Ground-space overlaps and the gap of a 5-state chain with a matrix-product ground state

On an infinite chain with the states |0⟩, |1⟩, |2⟩, |3⟩, |4⟩, Ω has amplitudes ⋯A(s₁)A(s₂)⋯, where
A(0) = [[0,0,2], [2,0,0], [0,0,0]]
A(1) = [[0,2,0], [0,0,2], [1,0,0]]
A(2) = [[2,0,0], [0,3,0], [0,0,−1]]
A(3) = [[3,0,0], [0,1,0], [0,0,−1]]
A(4) = [[0,0,2], [1,0,0], [0,−2,0]]
In H = Σhᵢ, each h projects 2 adjacent sites on the kernel of their density matrix in Ω. Bound the bulk gap Δ.

All bounds are rounded outwards (lower ones down, upper ones up). Percentages come from the printed bounds.

The entries of A(s₁)A(s₂) give the 2-site states that occur in Ω:
(1,1): 2|01⟩ + 4|10⟩ + 2|14⟩ + 4|22⟩ + 6|23⟩ + 6|32⟩ + 9|33⟩ + 2|41⟩
(1,2): −4|04⟩ + 6|12⟩ + 2|13⟩ + 4|21⟩ + 6|31⟩ − 4|44⟩
(1,3): −2|02⟩ − 2|03⟩ + 4|11⟩ + 4|20⟩ + 4|24⟩ + 6|30⟩ + 6|34⟩ − 2|42⟩ − 2|43⟩
(2,1): 4|02⟩ + 6|03⟩ + 2|11⟩ + 6|20⟩ + 3|24⟩ + 2|30⟩ + |34⟩ + 2|42⟩ + 3|43⟩
(2,2): 4|01⟩ − 4|14⟩ + 9|22⟩ + 3|23⟩ + 3|32⟩ + |33⟩ + 2|41⟩
(2,3): 4|00⟩ + 4|04⟩ − 2|12⟩ − 2|13⟩ + 6|21⟩ + 2|31⟩ + 2|40⟩ + 2|44⟩
(3,1): 2|12⟩ + 3|13⟩ − |21⟩ − |31⟩ − 4|40⟩ − 2|44⟩
(3,2): 2|11⟩ + 2|24⟩ + 2|34⟩ − 6|42⟩ − 2|43⟩
(3,3): 2|10⟩ + 2|14⟩ + |22⟩ + |23⟩ + |32⟩ + |33⟩ − 4|41⟩
They span 9 of 25 dimensions. Products of length 2 span all 3×3 matrices and 3 sites have exactly 9 zero-energy states. So on any longer stretch those differ only by their end indices, and Ω is the infinite chain's only one.

Lower bounds. Let εₘ be the least nonzero level of m consecutive terms with open ends. Terms more than 1 apart commute, so their products are ≥ 0, and ‖h‖ ≤ 1. Squaring the block and adding its translates, as Knabe did, then gives Δ ≥ (mεₘ − 1)/(m − 1), which no length below makes positive. A semidefinite program also looks for a γ for which H² − γH splits into positive m-term pieces and positive distant products, so Δ ≥ γ.
m | largest matrix | εₘ ≥ | unknowns in the program | γ | seconds
2 | 42 | 0.0607 | 51 | fails (≈ −0.64) | 0.04
3 | 209 | 0.0623 | 2301 | fails (≈ −0.0017) | 5

The transfer map E(X) = ΣA(s)XA(s)ᵀ is [[13,4,8], [5,10,4], [1,4,2]] on X₁₁,X₂₂,X₃₃ and [[9,4,6], [−2,−4,2], [2,−4,−5]] on X₁₂,X₂₃,X₃₁ (likewise transposed). From (x − 1)(x − 6)(x − 18)(x³ − 57x − 324)² = 0 its top eigenvalue is λ = 18, with left eigenvector L = diag(7, 6, 5) and right R = diag(4, 3, 1). The next in modulus is 9.538, so the correlation length is 1.57.

Inner products of n-site ground states are entries of Eⁿ, here block by block:
E²: [[197,124,136], [119,136,88], [35,52,28]]; [[85,−4,32], [−6,0,−30], [16,44,29]]
E³: [[3317,2572,2344], [2315,2188,1672], [743,772,544]]; [[837,228,342], [−114,96,114], [114,−228,39]]
They fix δ = ‖G_XY G_YZ − G_XYZ‖, where G projects on the zero-energy states of adjacent stretches X, Y, Z. Following Fannes, Nachtergaele and Werner, cover the chain by blocks XY of m terms, s = |X| = |Z| sites apart. Each is at least εₘ(1 − G), and those projectors add up to an operator with gap at least 1 − 2δ. Averaging over the s placements gives Δ ≥ (s/m)εₘ(1 − 2δ):
2+1+2 sites: δ ≤ 0.812, no bound
2+2+2 sites: δ ≤ 0.416, Δ ≥ (2/3)·0.0623·0.168 ≥ 0.00697
Nachtergaele's martingale method instead sorts an excitation by the leftmost site Z at which it leaves the ground space. If YZ has n sites and m terms, X is infinite and δ√n < 1, then Δ ≥ εₘ(1 − δ√n)²/m:
∞+2+1 sites: δ ≤ 0.453, δ√3 ≤ 0.785, Δ ≥ 0.0607·0.215²/2 ≥ 0.00140
∞+3+1 sites: δ ≤ 0.192, δ√4 ≤ 0.384, Δ ≥ 0.0623·0.616²/3 ≥ 0.00788

One site has density matrix [[124,0,0,0,76], [0,128,0,0,0], [0,0,279,227,0], [0,0,227,275,0], [76,0,0,0,112]]/918. A single mode Σₓe^(ikx)(Oₓ − ⟨O⟩)Ω is orthogonal to Ω, so Δ is at most its energy f/S, where f and S are the Fourier sums over all x of ⟨O₀†HOₓ⟩ and of the connected Cₓ = ⟨O₀†Oₓ⟩. Cₓ and S come from unrounded values. The 9 best distinct bounds from the |s⟩⟨t|, with k the best multiple of π/2 or π/3 for each O:
O | ⟨O⟩ | C₀, C₁, C₂ | f | k | S | Δ ≤
|1⟩⟨3| | 0 | 275/918, 14/1377, 0.0181 | 0.2952 − 0.01838 cos k | 0 | 0.3838 | 0.722
|2⟩⟨0| | 0 | 62/459, 130/4131, 0.0199 | 0.127 − 0.00749 cos k | 0 | 0.280 | 0.427
|2⟩⟨1| | 0 | 64/459, 98/4131, 0.0175 | 0.1346 − 0.01251 cos k | 0 | 0.2531 | 0.483
|2⟩⟨4| | 0 | 56/459, −23/4131, 0.0102 | 0.1202 + 0.003003 cos k | π | 0.1590 | 0.738
|3⟩⟨0| | 0 | 62/459, 1/81, 0.0164 | 0.1466 − 0.02335 cos k | 0 | 0.2225 | 0.554
|3⟩⟨1| | 0 | 64/459, 14/1377, 0.0181 | 0.1424 − 0.01909 cos k | 0 | 0.2237 | 0.552
|3⟩⟨3| | 275/918 | 0.210, 0.0489, 0.0188 | 0.246 + 0.0145 cos k | 0 | 0.364 | 0.716
|4⟩⟨2| | 0 | 31/102, −23/4131, 0.0102 | 0.29569 + 0.071370 cos k | π | 0.34093 | 0.658
|4⟩⟨3| | 0 | 275/918, −2/459, 0.00951 | 0.2947 + 0.07212 cos k | π | 0.3292 | 0.677
Optimizing a plane wave of one tensor that replaces the A's on 1, 2, 3 sites (36, 180, 900 parameters, 6 s) gives Δ ≤ 0.0921, 0.0815, 0.0801 at k = 0.

So 0.00788 ≤ Δ ≤ 0.0801, a width of 90% of the upper bound. Overlapping blocks reach 8.7% of the upper bound, and the martingale method 9.8%.